Three lower bounds compared for a quartic-plus-sextic potential in three dimensions

A particle in three dimensions has H = −∇² + V with V = r⁶ − 2r⁴ (ħ²/2m = 1). E₀ is its lowest energy. Bound E₀ by a solvable potential, by a factorization and by Temple's inequality.

Bounds are rounded outwards (lower ones down, upper ones up), and energy variances are rounded up. Gaps, percentages and ratios of misses come from the rounded numbers as printed.

The ground state has no node, so work among radial states. Here ∇²ψ = ψ″ + 2ψ′/r, with weight r².

The harmonic potential V₀ = r² has levels eₙ = 4n + 3. Since
  V − V₀ + 8/3 = r⁶ − 2r⁴ − r² + 8/3 = r²(r² − 3/2)² + (r² − 13/8)² + 5/192 ≥ 0
min–max gives E₀ ≥ 3 − 8/3 = 1/3.

For real W(r), integrating ‖ψ′ + Wψ‖² by parts gives H = A†A + U, with A = d/dr + W and U = V + div W − W², where div W = W′ + 2W/r (it is enough to treat ψ that vanish near r = 0). As A†A ≥ 0, E₀ ≥ inf U, and a number lies under U if the difference can be written with no negative term. With W = br³ + a, U = (1 − b²)r⁶ − 2r⁴ − 2abr³ + 5br² − a² + 2a/r, and inf U is largest near a = 0.353 and b = 0.716. For W = 11r³/15 + 1/3,
  div W = 11r²/3 + 2/(3r) and W² = 121r⁶/225 + 22r³/45 + 1/9
  U = 104r⁶/225 − 2r⁴ − 22r³/45 + 11r²/3 − 1/9 + 2/(3r)
  r(U − 48/25) = 104r⁷/225 − 2r⁵ − 22r⁴/45 + 11r³/3 − 457r/225 + 2/3 = (r − 1/2)²[(r − 17/12)²(104r³/225 + 1196r²/675 + 3293r/1350 + 6667/6075) + 21113r/583200 + 51743/874800] + (1/8)(r − 9/10)² ≥ 0
so E₀ ≥ 48/25 = 1.92.

Let E₁ be the next level in this sector. The harmonic potential V₀ = 4r² has levels eₙ = 2(4n + 3). Since
  V − V₀ + 8 = r⁶ − 2r⁴ − 4r² + 8 = (r² − 2)²(r² + 2) ≥ 0
min–max gives E₁ ≥ 14 − 8 = 6. If E₁ ≥ ρ, then (H − E₀)(H − ρ) ≥ 0, so a state of mean energy η < ρ and variance σ² gives Temple's bounds η − σ²/(ρ − η) ≤ E₀ ≤ η.

For ψ = (1 + 2r²)φ with φ = e^(−3r²/2), (H − 2)ψ = (2r⁸ − 3r⁶ − 20r⁴ + 29r² − 5)φ. Averaging over the normalized φ², ⟨rⁿ⁺²⟩/⟨rⁿ⟩ = (n + 3)/6, so ⟨r²⟩ = 1/2, ⟨r⁴⟩ = 5/12, ⟨r⁶⟩ = 35/72, ⟨r⁸⟩ = 35/48, ⟨r¹⁰⟩ = 385/288, ⟨r¹²⟩ = 5005/1728, ⟨r¹⁴⟩ = 25025/3456 and ⟨r¹⁶⟩ = 425425/20736. Then
  ‖ψ‖² = ⟨4r⁴ + 4r² + 1⟩ = 5/3 + 2 + 1 = 14/3
  (ψ, (H − 2)ψ) = ⟨4r¹⁰ − 4r⁸ − 43r⁶ + 38r⁴ + 19r² − 5⟩ = 385/72 − 35/12 − 1505/72 + 95/6 + 19/2 − 5 = 67/36
  ‖(H − 2)ψ‖² = ⟨4r¹⁶ − 12r¹⁴ − 71r¹² + 236r¹⁰ + 206r⁸ − 1130r⁶ + 1041r⁴ − 290r² + 25⟩ = 425425/5184 − 25025/288 − 355355/1728 + 22715/72 + 3605/24 − 19775/36 + 1735/4 − 145 + 25 = 50975/2592
so η = 2 + (67/36)/(14/3) = 403/168 and σ² = (50975/2592)/(14/3) − (67/168)² < 4.06. Thus E₀ ≥ 403/168 − 4.06/(6 − 403/168) > 1.27.

So 1.92 ≤ E₀ ≤ 2.40, a gap of 14% of the zero-point energy (3.36). Numerically (uncertified) E₀ ≈ 2.173. On the same scale the lower bounds 0.33, 1.92 and 1.27 miss it by 55%, 7.5% and 27%, and the upper by 6.8%. Here the factorization comes 0.903/0.253 ≈ 3.6 times closer than Temple's inequality.